A ladder of bounds on the lowest ¹A₁, ³B₂ and ³A₁ levels of BeHe₂⁶⁺ (isosceles triangle with apex angle 90°, R = 0.6 bohr)

Two electrons move in the continuum around fixed nuclei: He(1) and He(2) are each a distance R from Be, at an angle of 90°, where R = 0.6. In atomic units Ĥ = h₁ + h₂ + 1/r₁₂, with h = −∇²/2 − 2/r_He(1) − 4/r_Be − 2/r_He(2). Energies omit the nuclear repulsion, 2·8/0.6 + 4/0.8485 ≈ 31.381. The point group is C2v, with He(1) at (0, 0.42, −0.21), Be at (0, 0, 0.21) and He(2) at (0, −0.42, −0.21). In each of the sectors ¹A₁ (totally symmetric), ³B₂ (transforming like y) and ³A₁, the levels are E₀ ≤ E₁ ≤ …, with each multiplet counted once. Enclose E₀.

Bounds are rounded outwards (lower ones and ρ down, upper ones up). Percentage gaps come from the printed numbers.

The simplest bound unites the centres. With the hydrogen-like g_A = −∇²/2 − 8/r_A, h = (1/4)g_He(1) + (1/2)g_Be + (1/4)g_He(2), so dropping the repulsion and filling each g's shells gives at least −64 for singlets (1s²) and −40 for triplets (1s 2s). The states of h below −2.5 are counted by the eigenvalues above 1 of its Birman–Schwinger kernel. Expanding that in 1518 Sturmians, with a bound on the rest, shows that eigenvalue number 15 is at most 0.916, so there are only 14: 7×a₁ + 3×b₂ + 3×b₁ + a₂. Gaussian orbitals |i⟩ approximate those, and 5×a₁ + 3×b₂ + a₂ + 2×b₁ more, marked °, allow for correlation. Bounds on their residuals prove h ≥ Σ eᵢ|i⟩⟨i| − 2.5(1 − P), where P projects on all 25. These are the main ones used below, with their radius about the centre of charge, their mean inverse distance from each kind of centre (which shows where they sit) and their e:

orbital | √⟨r²⟩ | ⟨1/r_He(1)⟩ | ⟨1/r_Be⟩ | e
1a₁ | 0.432 | 1.84 | 3.95 | −14.886
1b₂ | 0.751 | 1.97 | 1.56 | −7.894
2a₁ | 0.739 | 1.76 | 1.96 | −7.799
3a₁ | 1.2 | 0.96 | 1.34 | −5.311
4a₁ | 1.4 | 1.01 | 0.90 | −3.784
2b₂ | 1.3 | 0.97 | 0.96 | −3.759
5a₁ | 1.6 | 0.81 | 0.85 | −3.414
3b₂ | 1.8 | 0.81 | 0.75 | −3.398
4b₂° | 1.2 | 1.37 | 1.60 | −1.421

¹A₁ has 12·13/2 (a₁⊗a₁) + 6·7/2 (b₂⊗b₂) + 5·6/2 (b₁⊗b₁) + 2·3/2 (a₂⊗a₂) = 117 configurations. ³B₂ has 12·6 (a₁⊗b₂) + 5·2 (b₁⊗a₂) = 82 configurations. ³A₁ has 12·11/2 (a₁⊗a₁) + 6·5/2 (b₂⊗b₂) + 5·4/2 (b₁⊗b₁) + 2·1/2 (a₂⊗a₂) = 92 configurations. Without repulsion a configuration has its bare energy, the sum of its e. A state with an electron outside P is only known to lie above −14.886 − 2.5 = −17.386, a ceiling on every bound from these orbitals. Bazley's projection restores part of the repulsion: by Cauchy–Schwarz, 1/r₁₂ is at least the operator that is (Q r₁₂ Q)⁻¹ on a set Q of configurations and 0 elsewhere, so that replacement lowers every level.

Alone in Q, a configuration is lifted by 1/⟨r₁₂⟩, which is less than its true ⟨1/r₁₂⟩, while the others stay at their bare energies. The lowest few are:

sector | configuration | bare | ⟨r₁₂⟩ | bare + 1/⟨r₁₂⟩ | ⟨1/r₁₂⟩
¹A₁ | (1a₁)² | −14.886 − 14.886 = −29.772 | 0.5300 | −27.89 | 2.53
¹A₁ | 1a₁ 2a₁ | −14.886 − 7.799 = −22.685 | 0.7378 | −21.33 | 1.90
¹A₁ | 1a₁ 3a₁ | −14.886 − 5.311 = −20.197 | 1.116 | −19.30 | 1.26
¹A₁ | 1a₁ 4a₁ | −14.886 − 3.784 = −18.670 | 1.387 | −17.95 | 0.917
³B₂ | 1a₁ 1b₂ | −14.886 − 7.894 = −22.780 | 0.8808 | −21.64 | 1.32
³B₂ | 1a₁ 2b₂ | −14.886 − 3.759 = −18.645 | 1.290 | −17.87 | 0.920
³B₂ | 1a₁ 3b₂ | −14.886 − 3.398 = −18.284 | 1.734 | −17.71 | 0.702
³B₂ | 1a₁ 4b₂° | −14.886 − 1.421 = −16.307 | 1.082 | −15.38 | 1.31
³A₁ | 1a₁ 2a₁ | −14.886 − 7.799 = −22.685 | 0.8793 | −21.55 | 1.32
³A₁ | 1a₁ 3a₁ | −14.886 − 5.311 = −20.197 | 1.150 | −19.33 | 1.02
³A₁ | 1a₁ 4a₁ | −14.886 − 3.784 = −18.670 | 1.394 | −17.95 | 0.861
³A₁ | 1a₁ 5a₁ | −14.886 − 3.414 = −18.300 | 1.539 | −17.65 | 0.785

With Q made of all configurations of the lowest orbitals (11 s in all), each sector's first two levels are bounded as follows:

orbitals | size of Q in ¹A₁ | E₀ ≥ | E₁ ≥ | size of Q in ³B₂ | E₀ ≥ | E₁ ≥ | size of Q in ³A₁ | E₀ ≥ | E₁ ≥
1 | 1 | −27.886 | −22.685 | 0 | −22.780 | −18.645 | 0 | −22.685 | −20.197
2 | 2 | −27.868 | −22.685 | 1 | −21.645 | −18.645 | 0 | −22.685 | −20.197
3 | 4 | −27.814 | −21.274 | 2 | −21.641 | −18.645 | 1 | −21.548 | −20.197
4 | 5 | −27.807 | −21.273 | 2 | −21.641 | −18.645 | 1 | −21.548 | −20.197
6 | 12 | −27.756 | −21.250 | 4 | −21.621 | −18.645 | 6 | −21.523 | −19.321
9 | 20 | −27.752 | −21.223 | 11 | −21.616 | −18.284 | 11 | −21.511 | −19.320
14 | 41 | −27.729 | −21.202 | 24 | −21.589 | −17.866 | 27 | −21.497 | −19.286
19 | 69 | −27.693 | −21.122 | 51 | −21.550 | −17.810 | 50 | −21.467 | −19.279
25 | 117 | −27.532 | −21.009 | 82 | −21.510 | −17.805 | 92 | −21.416 | −19.225

For a normalized ψ of K symmetrized correlated Gaussians, λ = ⟨Ĥ⟩ is an upper bound and r = (Ĥ − λ)ψ is the residual. If λ < ρ ≤ E₁, then (Ĥ − E₀)(Ĥ − ρ) ≥ 0, which gives Temple's E₀ ≥ λ − ‖r‖²/(ρ − λ). Even with half its kinetic energy, h is certified to stay above −24. So with T the electrons' kinetic energy and any s > 0, Ĥ + c ≥ (T + s)/2 for c = 48 + s/2. Dividing the product by Ĥ + c discounts the residual's short wavelengths, and gives the weighted bound E₀ ≥ λ − μ(ρ + c)/(ρ − λ) for a certified μ ≥ 2⟨r|(T + s)⁻¹|r⟩. Both norms are rounded up far enough to cover the rounding of λ.

¹A₁ has ρ = −21.009, s = 10 and c = 53:

K | λ | ‖r‖² | μ | Temple's bound | weighted bound | seconds
4 | −27.235 | 84.4 | 0.288 | −40.8 | −28.715 | 0.2
8 | −27.333 | 57.6 | 0.0885 | −36.45 | −27.781 | 0.5
16 | −27.3625 | 24.4 | 0.0172 | −31.21 | −27.4492 | 1
32 | −27.3684 | 12.0 | 0.00231 | −29.26 | −27.3801 | 2.0
64 | −27.36922 | 3.79 | 0.000226 | −27.966 | −27.37036 | 5.7
128 | −27.369303 | 1.83 | 2.00×10⁻⁵ | −27.658 | −27.369404 | 18
256 | −27.3693090 | 0.942 | 2.67×10⁻⁶ | −27.518 | −27.3693225 | 71

In the last row ρ − λ = 6.3603090, so the weighted bound subtracts 2.67×10⁻⁶·31.991/6.3603090 ≤ 0.0000135.

³B₂ has ρ = −17.805, s = 10 and c = 53:

K | λ | ‖r‖² | μ | Temple's bound | weighted bound | seconds
4 | −21.311 | 58.9 | 0.327 | −38.2 | −24.594 | 0.2
8 | −21.431 | 36.7 | 0.109 | −31.6 | −22.489 | 0.4
16 | −21.478 | 20.9 | 0.0249 | −27.17 | −21.717 | 1
32 | −21.4883 | 9.40 | 0.00387 | −24.05 | −21.5253 | 2.1
64 | −21.48980 | 4.63 | 0.000438 | −22.75 | −21.49399 | 6.4
128 | −21.489954 | 1.38 | 5.61×10⁻⁵ | −21.865 | −21.490490 | 19
256 | −21.4899711 | 0.834 | 9.54×10⁻⁶ | −21.717 | −21.4900623 | 67

In the last row ρ − λ = 3.6849711, so the weighted bound subtracts 9.54×10⁻⁶·35.195/3.6849711 ≤ 0.0000912.

³A₁ has ρ = −19.225, s = 10 and c = 53:

K | λ | ‖r‖² | μ | Temple's bound | weighted bound | seconds
4 | −21.055 | 87.3 | 0.615 | −68.8 | −32.406 | 0.2
8 | −21.285 | 59.1 | 0.211 | −50.0 | −24.745 | 0.5
16 | −21.374 | 33.6 | 0.0401 | −37.1 | −22.005 | 1.1
32 | −21.390 | 13.9 | 0.00664 | −27.82 | −21.494 | 2.5
64 | −21.3927 | 6.59 | 0.000794 | −24.44 | −21.4051 | 6.5
128 | −21.39298 | 2.37 | 0.000118 | −22.49 | −21.39482 | 19
256 | −21.393018 | 1.01 | 1.59×10⁻⁵ | −21.859 | −21.393266 | 75

In the last row ρ − λ = 2.168018, so the weighted bound subtracts 1.59×10⁻⁵·33.775/2.168018 ≤ 0.000248.

Here are the lower bounds together. In brackets is each one's gap to the best upper bound, relative to the ionization energy (the ion's ground energy, from a separate trial function, less this level's upper bound: −14.885 + 27.369 = 12.484 for ¹A₁, −14.885 + 21.489 = 6.604 for ³B₂, −14.885 + 21.393 = 6.508 for ³A₁).

method | ¹A₁ | ³B₂ | ³A₁
united centres | −64 (293%) | −40 (280%) | −40 (286%)
bare | −29.772 (19%) | −22.780 (20%) | −22.685 (20%)
Bazley, one configuration | −27.886 (4.1%) | −21.645 (2.3%) | −21.548 (2.4%)
Bazley, 25 orbitals | −27.532 (1.3%) | −21.510 (0.30%) | −21.416 (0.35%)
Temple | −27.518 (1.2%) | −21.717 (3.4%) | −21.859 (7.2%)
weighted | −27.3693225 (0.00011%) | −21.4900623 (0.0014%) | −21.393266 (0.0038%)
E₀ ∈ | [−27.3693225, −27.3693090] | [−21.4900623, −21.4899711] | [−21.393266, −21.393018]

³B₂ − ¹A₁ is in [5.8792467, 5.8793514], and the first row whose bound on ³B₂ proves that order is "bare". ³A₁ − ¹A₁ is in [5.9760430, 5.9763045], and the first row whose bound on ³A₁ proves that order is "bare". Adding at least 31.380 for the centres puts ¹A₁ above 4.010, at least 17.607 above separated ground-state Be²⁺ + He²⁺ + He²⁺ (at most −(4 − 5/16)² ≤ −13.597, by a screened 1s² trial function). Adding at least 31.380 for the centres puts ³B₂ above 9.889, at least 19.889 above separated ground-state Be³⁺ + He⁺ + He²⁺ (−8 − 2 = −10). The lowest triplet is ³B₂, as the same methods give ³A₁ ≥ −21.393266, ³B₁ ≥ −19.955 and ³A₂ ≥ −17.606. The last trial functions have these means, which are not bounds (Σ runs over the electrons, and equivalent centres are averaged):

state | kinetic energy | r₁₂ | 1/r₁₂ | Σ1/r_He(1) | Σ1/r_Be
¹A₁ | 14.685 | 0.580 | 2.276 | 3.690 | 7.392
³B₂ | 13.704 | 0.921 | 1.258 | 3.745 | 5.368
³A₁ | 14.498 | 0.924 | 1.257 | 3.521 | 5.766